Choosing moments to bound the energy of a C₁₂H₁₂ hydrocarbon with one square in the Hubbard model

The molecule is C₁₂H₁₂, with the SMILES C=CC=CC1=CC(C=CC=C)=C1. Its 12 carbons, numbered in that order, have one π orbital each, and the 12 bonds are 1–2–…–11, 5–12 and 7–12. The Hamiltonian is H = −t Σ hᵢⱼ + U Σ nᵢ↑nᵢ↓, where hᵢⱼ = Σσ (c†ᵢσ cⱼσ + h.c.) hops along a bond. Here t = 1 and U = 4, so energies are in units of t.

E₀ is the lowest energy of this finite lattice model with 12 π electrons. Which of 11 families of constraints raise a lower bound on it most cheaply?

Bounds are rounded outwards (lower ones down, upper ones up). Unless stated otherwise, gaps and percentages come from the printed numbers.

The Hückel levels are ±2.307, ±1.732, ±1.536, ±1, ±0.565 and 0 (twice), so 12 free electrons leave an open shell, with two in the two orbitals at 0, at a total of −14.28. With the interaction, the best determinant found, which breaks spin symmetry with |n↑ − n↓| up to 0.88, gives E₀ ≤ −5.482, and a Lanczos vector of spin 0 over 853,776 determinants gives E₀ ≤ −6.678. Their difference, 1.196, serves as the correlation energy.

A ground state makes the matrix ⟨A†B⟩ positive semidefinite for A, B in any list of operators, and has ⟨A†(Σnᵢ − 12)⟩ = 0, so the least ⟨H⟩ under these conditions is a lower bound. The first list has 1, cᵢσ, nᵢ, nᵢ↑nᵢ↓, cᵢ↑cᵢ↓, the spins Sᵢ and their adjoints. Averaging over spin rotations, particle–hole conjugation and the four permutations of the atoms that preserve H leaves 145 unknown moments, and the bound is −14.279, which up to rounding is no better than dropping the interaction. No state has the optimal moments found. They make atom 2 empty, single and double with probabilities p₀ = 0.000, p₁ = 1.000 and p₂ = 0.000, for which Cauchy–Schwarz limits √(⟨h₁₂⟩² + ⟨h₂₃⟩²) to √(8p₁)(√p₀ + √p₂) = 0.00, yet they have √(1.674² + 1.040²) = 1.97.

At atom 5 the equations of motion are
  [c₅↑, H] = −c₄↑ − c₆↑ − c₁₂↑ + 4n₅↓c₅↑,
  [n₅↓c₅↑, H] = 4n₅↓c₅↑ − (n₅↓c₄↑ − S⁻₅c₄↓ + c†₄↓c₅↑c₅↓) − (n₅↓c₆↑ − S⁻₅c₆↓ + c†₆↓c₅↑c₅↓) − (n₅↓c₁₂↑ − S⁻₅c₁₂↓ + c†₁₂↓c₅↑c₅↓).
They suggest some of these 11 candidates, each taken together with adjoints, spin-rotated images and i ↔ j:
- Hubbard operators: nᵢ↓cᵢ↑ on the 12 atoms
- bond hops: c†ᵢσ cⱼσ′ on the 12 bonds
- bond pairs: cᵢσ cⱼσ′ on the 12 bonds
- spin-dressed electrons: Sᶻᵢcⱼ↑ + S⁻ᵢcⱼ↓ on the 12 bonds
- pair-dressed holes: c†ⱼ↓cᵢ↑cᵢ↓ on the 12 bonds
- assisted hops: Σσ (nᵢ,−σ − ½)c†ᵢσ cⱼσ on the 12 bonds
- distant spin dressings: Sᶻᵢcₖ↑ + S⁻ᵢcₖ↓ on the 12 pairs i, k two bonds apart
- distant pair dressings: c†ₖ↓cᵢ↑cᵢ↓ on the 12 pairs i, k two bonds apart
- three-site operators: the spin-½ parts of c†cc, one factor per atom, on the 14 connected triples
- three-site density matrices: ρ ⪰ 0 on the 14 connected triples
- stationarity conditions: ⟨[H, A†B]⟩ = 0, true of any eigenstate, for A and B of the form cᵢ↑ or nᵢ↓cᵢ↑

Each round tries every candidate left. The table gives the share of the remaining gap that it closes, and in brackets the moments that it adds. Of those that close at least 2% and a third of the round's largest share, the best per added moment is kept. A row ends when its family is kept. We stop after six rounds. Figures for sets whose bounds aren't printed use unrounded values.

candidate | round 1 | round 2 | round 3 | round 4 | round 5 | round 6
Hubbard operators | 85% (41)
bond hops | 79% (147) | 5% (147) | 15% (141) | 6% (119) | 3% (119) | 8% (119)
bond pairs | 52% (54) | 0% (54) | 0% (48) | 6% (42) | 4% (42) | 4% (42)
spin-dressed electrons | 0% (94) | 58% (135)
pair-dressed holes | 52% (85) | 7% (131) | 2% (215) | 17% (183) | 16% (183) | 16% (247)
assisted hops | 48% (289) | 0% (284) | 0% (284) | 0.1% (230) | 0.3% (230) | <0.1% (230)
distant spin dressings | 0% (87) | 38% (129) | 53% (209) | 25% (199) | 19% (199)
distant pair dressings | 0% (93) | 4% (135) | 2% (217) | 11% (197) | 12% (197) | 7% (287)
three-site operators | 0% (506) | 15% (630) | 49% (864) | 25% (822) | 30% (822) | 30% (1029)
three-site density matrices | 78% (195) | 42% (180) | 40% (154)
stationarity conditions | 0% (50) | 0% (36) | 1% (36) | 15% (30)

round | added | moments | largest block | seconds for the kept set | E₀ ≥ | gap/correlation energy
1 | Hubbard operators | 186 | 12 | 0.08 | −7.820 | 95%
2 | spin-dressed electrons | 321 | 22 | 0.2 | −7.159 | 40%
3 | three-site density matrices | 475 | 22 | 0.8 | −6.969 | 24%
4 | stationarity conditions | 505 | 22 | 0.7 | −6.926 | 21%
5 | distant spin dressings | 704 | 32 | 1.1 | −6.878 | 17%
6 | pair-dressed holes | 951 | 42 | 1.7 | −6.846 | 14%

The spin-dressed electrons work together with the Hubbard operators: they raise the bound by under 0.001 in round 1, but by 0.661 in round 2. Once the Hubbard operators are in, the gain from bond hops falls from 6.036 to 0.058. Leaving one family out of the final set multiplies its gap by 3.0 (Hubbard operators), 2.0 (spin-dressed electrons), 1.24 (three-site density matrices), 1.08 (stationarity conditions), 1.25 (distant spin dressings) and 1.19 (pair-dressed holes).

Here are some uncertified moments of the optima found, beside the symmetry-averaged trial state's. Spin correlations are left out where the energy needn't fix them yet.

moment | round 1 | round 2 | round 6 | trial state
⟨n₁↑n₁↓⟩ | 0.058 | 0.064 | 0.066 | 0.071
⟨n₂↑n₂↓⟩ | 0.098 | 0.099 | 0.098 | 0.099
⟨n₃↑n₃↓⟩ | 0.087 | 0.093 | 0.095 | 0.097
⟨n₄↑n₄↓⟩ | 0.087 | 0.094 | 0.097 | 0.100
⟨n₅↑n₅↓⟩ | 0.102 | 0.104 | 0.107 | 0.106
⟨n₆↑n₆↓⟩ | 0.062 | 0.071 | 0.075 | 0.075
⟨h₁₂⟩ | 1.215 | 1.201 | 1.204 | 1.273
⟨h₂₃⟩ | 0.981 | 0.899 | 0.833 | 0.753
⟨h₃₄⟩ | 1.069 | 1.085 | 1.104 | 1.153
⟨h₄₅⟩ | 0.956 | 0.916 | 0.869 | 0.799
⟨h₅₆⟩ | 0.834 | 0.789 | 0.781 | 0.777
⟨S₁·S₂⟩ | – | −0.499 | −0.487 | −0.525
⟨S₂·S₃⟩ | – | −0.318 | −0.257 | −0.198
⟨S₃·S₄⟩ | – | −0.427 | −0.425 | −0.429
⟨S₄·S₅⟩ | – | −0.336 | −0.278 | −0.219
⟨S₅·S₆⟩ | – | −0.353 | −0.287 | −0.318

With the multipliers checked in interval arithmetic, the families kept give −6.846 ≤ E₀ ≤ −6.678. For other values of U, here is the bracket with the first list and Hubbard operators, and the share of it that one more family closes.

U | 1 | 2 | 8 | 16
E₀ ≤ | −11.689 | −9.585 | −3.913 | −2.068
E₀ ≥ | −12.050 | −10.302 | −5.070 | −2.848
bond hops | <0.1% | 3% | 4% | 2%
bond pairs | 0% | 0% | 0% | 0%
spin-dressed electrons | 59% | 59% | 59% | 62%
pair-dressed holes | 7% | 7% | 5% | 2%
assisted hops | 0% | 0% | 0% | 0%
distant spin dressings | 53% | 47% | 27% | 14%
distant pair dressings | 16% | 9% | 1% | 0.1%
three-site operators | 12% | 14% | 12% | 6%
three-site density matrices | 28% | 34% | 54% | 62%
stationarity conditions | 0% | 0% | 0% | 0%